Moment hierarchy for the spin-3/2 Heisenberg model on a planar tiling (4.7²; 7³), J = (1, 1, 0.5)

Spins 3/2 sit on an infinite planar tiling with the polygons (4.7²; 7³) around its vertices. Its 2D cell has twelve sites (A1 to A8, B1 to B4), and B2(0,−1) is B2 shifted by (0,−1) cells. Each cell's 18 bonds form three symmetry classes:
class 1, J₁ = 1: A1–B1, A2–B3, A3–B4, A4–B2(0,−1), A5–B2, A6–B4, A7–B1(1,0), A8–B3(1,1) (making three-site paths)
class 2, J₂ = 1: A1–A2, A1–A3, A2–A4, A3–A4, A5–A6, A5–A8, A6–A7, A7–A8 (making squares)
class 3, J₃ = 0.5: B1–B2, B3–B4(−1,0) (making dimers)
H = Σ J Sᵢ·Sⱼ counts each bond once, with ħ = 1. Bound the ground-state energy per site, e.

Bounds and proved ranges are rounded outwards (lower ends down, upper ends up), and a tiny safety margin can shift even round values. Gaps and percentages come from the printed numbers.

Let c₁, c₂, c₃ be the means of ⟨S·S⟩ over each class. Then e = (2/3)c₁ + (2/3)c₂ + (1/12)c₃. Squares give a first bound. Their four-spin terms cancel by S×S = iS, and an unbonded pair is given its extreme S·S.
Let S be A1's spin, and L₁ the spin of B1 and L₂ the sum over A2, A3. For U = −4.9 S − 1.5 L₁ − 1.2 L₂ + iS×(L₁ + 0.8 L₂) and V = 7.3 + S·(L₁ + 0.8 L₂),
  0 ≤ U†·U + V² = 143.3275 + 35.1 S·L₁ + 28.72 S·L₂ + 6L₁² + 9.6 L₁·L₂ + 3.84 L₂².
On average S·L₁ = c₁, S·L₂ = 2c₂, L₁² = 3.75, L₁·L₂ ≤ 4.5 and L₂² ≤ 12, so 35.1 c₁ + 57.44 c₂ ≥ −255.1075.
Let S be B1's spin, and L₁ the sum over A1, A7(−1,0) and L₃ the spin of B2. For U = −4.8 S − 1.5 L₁ − 0.9 L₃ + iS×(L₁ + 0.6 L₃) and V = 7.2 + S·(L₁ + 0.6 L₃),
  0 ≤ U†·U + V² = 138.24 + 34.4 S·L₁ + 21.6 S·L₃ + 6L₁² + 7.2 L₁·L₃ + 2.16 L₃².
On average S·L₁ = 2c₁, S·L₃ = c₃, L₁² ≤ 12, L₁·L₃ ≤ 4.5 and L₃² = 3.75, so 68.8 c₁ + 21.6 c₃ ≥ −250.74.
Multiplying by 0.01161 and 0.003769 and adding gives e ≥ −3.90684 + R, with the remainder R = −0.00016 c₁ − 0.00022 c₂ + 0.00193 c₃ (rounded away from zero). Since c₁ ≤ 9/4, c₂ ≤ 9/4 and c₃ ≥ −15/4, R ≥ −0.0081. So e ≥ −3.9150.

Any state bounds e from above. These repeat a unit along the given cell vectors, perhaps with commuting or disjoint gates on top, so that interval arithmetic can evaluate them on the infinite lattice.
optimized unit | repeated by | e ≤
24 unentangled spins | (1,1) (1,−1) | −2.8391
twelve spins with 18 commuting gates exp(−iθSᶻSᶻ), one a bond, in local axes | (1,0) (0,1) | −3.2248
one 8-site, one 6-site and two 5-site clusters | (1,1) (1,−1) | −3.1868
two 8-site and two 4-site clusters joined by eight 2-site gates | (1,0) (0,2) | −3.3479

The matrix ⟨P†Q⟩ over any list of operators is positive semidefinite in every state. A ground state averaged over symmetries keeps its energy, so entries can be equated under translations and 8 point operations, and many vanish or coincide by spin symmetries and time reversal. Optimizing over the remaining entries, or moments, is a semidefinite program, whose dual certificate is verified in interval arithmetic. Lists are centred on A1 and B1, with 1 included, and reach is the sum of an operator's sites' distances from the centre, in bonds. For example, with A1, B1, A2 as sites 0 to 2, the matrix's real part, summed over components, includes
P \ Q | S₀ | S₁ | S₂ | iS₀×S₁ | iS₀×S₂
S₀ | 15/4 | c₁ | c₂ | −c₁ | −c₂
S₁ | c₁ | 15/4 | ⟨S₁·S₂⟩ | c₁ | 0
S₂ | c₂ | ⟨S₁·S₂⟩ | 15/4 | 0 | c₂
iS₀×S₁ | −c₁ | c₁ | 0 | 225/16 − c₁ − ⟨(S₀·S₁)²⟩ | (15/4)⟨S₁·S₂⟩ − Re⟨(S₀·S₁)(S₀·S₂)⟩
iS₀×S₂ | −c₂ | 0 | c₂ | (15/4)⟨S₁·S₂⟩ − Re⟨(S₀·S₁)(S₀·S₂)⟩ | 225/16 − c₂ − ⟨(S₀·S₂)²⟩

rung | operators added (how many at each centre) | moments | e ≥ | relative gap to −3.3479 | uncertified c₁, c₂, c₃ | seconds
1 | Sᵢ to reach 1 (4+4) | 8 | −5.3126 | 59% | −3.75, −3.75, −3.75 | <0.1
2 | Sᵢ to reach 4 (31+30) | 92 | −4.7662 | 42% | −3.40, −3.62, −1.07 | <0.1
3 | Sᵢ·Sⱼ on bonds to reach 7 (34+36) | 243 | −4.7662 | 42% | −3.40, −3.62, −1.07 | <0.1
4 | Sᵢ×Sⱼ on bonds to reach 6 (20+24) | 403 | −3.5447 | 5.9% | −2.56, −2.56, −1.56 | 0.2
5 | rank-2 SᵢSⱼ on bonds to reach 6 (20+24) | 403 | −3.5447 | 5.9% | −2.56, −2.56, −1.56 | 0.2
6 | products of spins two steps apart to reach 2 (24+27) | 850 | −3.5228 | 5.2% | −2.56, −2.54, −1.54 | 0.5
7 | three-spin products to reach 3 (36+36) | 1399 | −3.4984 | 4.5% | −2.56, −2.53, −1.21 | 1
8 | Sᵢ to reach 7 (84+85); Sᵢ·Sⱼ on bonds to reach 8 (38+37); Sᵢ×Sⱼ on bonds to reach 12 (82+85); rank-2 SᵢSⱼ on bonds to reach 8 (38+37); products of spins two steps apart to reach 5 (75+84); three-spin products to reach 4 (40+36) | 4423 | −3.4767 | 3.8% | −2.55, −2.52, −1.14 | 25
Rank 2 is the symmetric traceless part of the tensor product, and pairs two steps apart get all three products. Three-spin products live on connected triples, as Sᵢ(Sⱼ·Sₖ) and Sᵢ·(Sⱼ×Sₖ). The levels of a two-arm star require 2c₂ ≥ −6, but rungs 1, 2 and 3 have −7.50, −7.24 and −7.24. Rung 4 has −5.12. Here and below, a list inherits the bound of any list that it contains, where that is higher than its own solve gave.

Starting from rung 7's −3.4984, each group of operators is either dropped or extended by one shell, and the extensions' gains were used to choose rung 8:
operators | e ≥ if dropped | next reach (how many) | moments | e ≥ if extended
Sᵢ | −3.6083 | 5 (46+46) | 1685 | −3.4958
Sᵢ·Sⱼ on bonds | −3.5134 | 8 (38+37) | 1422 | −3.4984
Sᵢ×Sⱼ on bonds | −3.5850 | 7 (34+36) | 1657 | −3.4881
rank-2 SᵢSⱼ on bonds | −3.4984 | 7 (34+36) | 1657 | −3.4984
products of spins two steps apart | −3.5097 | 4 (63+66) | 1952 | −3.4955
three-spin products | −3.5228 | 4 (40+36) | 1438 | −3.4983
Dropping Sᵢ costs most, 0.1099 or 73% of that rung's gap. Of the extensions that were run, that of Sᵢ×Sⱼ on bonds gains most, 0.0103 or 6.8% of that rung's gap.

Rung 8 raises the −3.9150 worked out above to −3.4767, with a separate certificate that isn't printed. So −3.4767 ≤ e ≤ −3.3479, which is 0.5088 to 0.6376 below the unentangled state's −2.8391. Minimizing and maximizing a mean under rung 7 and e ≤ −3.3479 bounds it too.
symmetry-averaged mean | rung 8, uncertified | best trial state | proved range
c₁ | −2.549 | −2.714 | −2.967 to −1.835
c₂ | −2.523 | −2.497 | −2.840 to −2.009
c₃ | −1.138 | 1.516 | −3.148 to 2.081
S·S on A1–A4 (2 steps) | 1.978 | not run | ≥ 1.086
S·S on A1–B3 (2 steps) | 1.546 | not run | 0.765 to 2.152
S·S on A1–B2(0,−1) (3 steps) | −1.496 | not run | −2.472 to −0.195
S·S on A1–A6 (3 steps) | −0.881 | not run | not run
S·S on A1–A5(−1,0) (4 steps) | 0.971 | not run | not run

At other values of J₂, rung 7 and a state with commuting gates, its repeating unit and angles chosen afresh for each row, give these bounds, beside the rung's uncertified means:
J₂ | e ≥ | e ≤ | relative gap | c₁ | c₂ | c₃ | S·S on A1–A4
0.25 | −2.3447 | −2.1502 | 9.0% | −2.87 | −1.92 | −1.32 | 1.42
0.5 | −2.6957 | −2.4516 | 10% | −2.78 | −2.24 | −1.12 | 1.72
0.75 | −3.0852 | −2.8281 | 9.1% | −2.67 | −2.42 | −1.12 | 1.90
1.25 | −3.9277 | −3.6353 | 8.0% | −2.46 | −2.61 | −1.32 | 2.07
1.5 | −4.3681 | −4.0522 | 7.8% | −2.37 | −2.67 | −1.44 | 2.11
2 | −5.2719 | −4.8989 | 7.6% | −2.21 | −2.75 | −1.66 | 2.17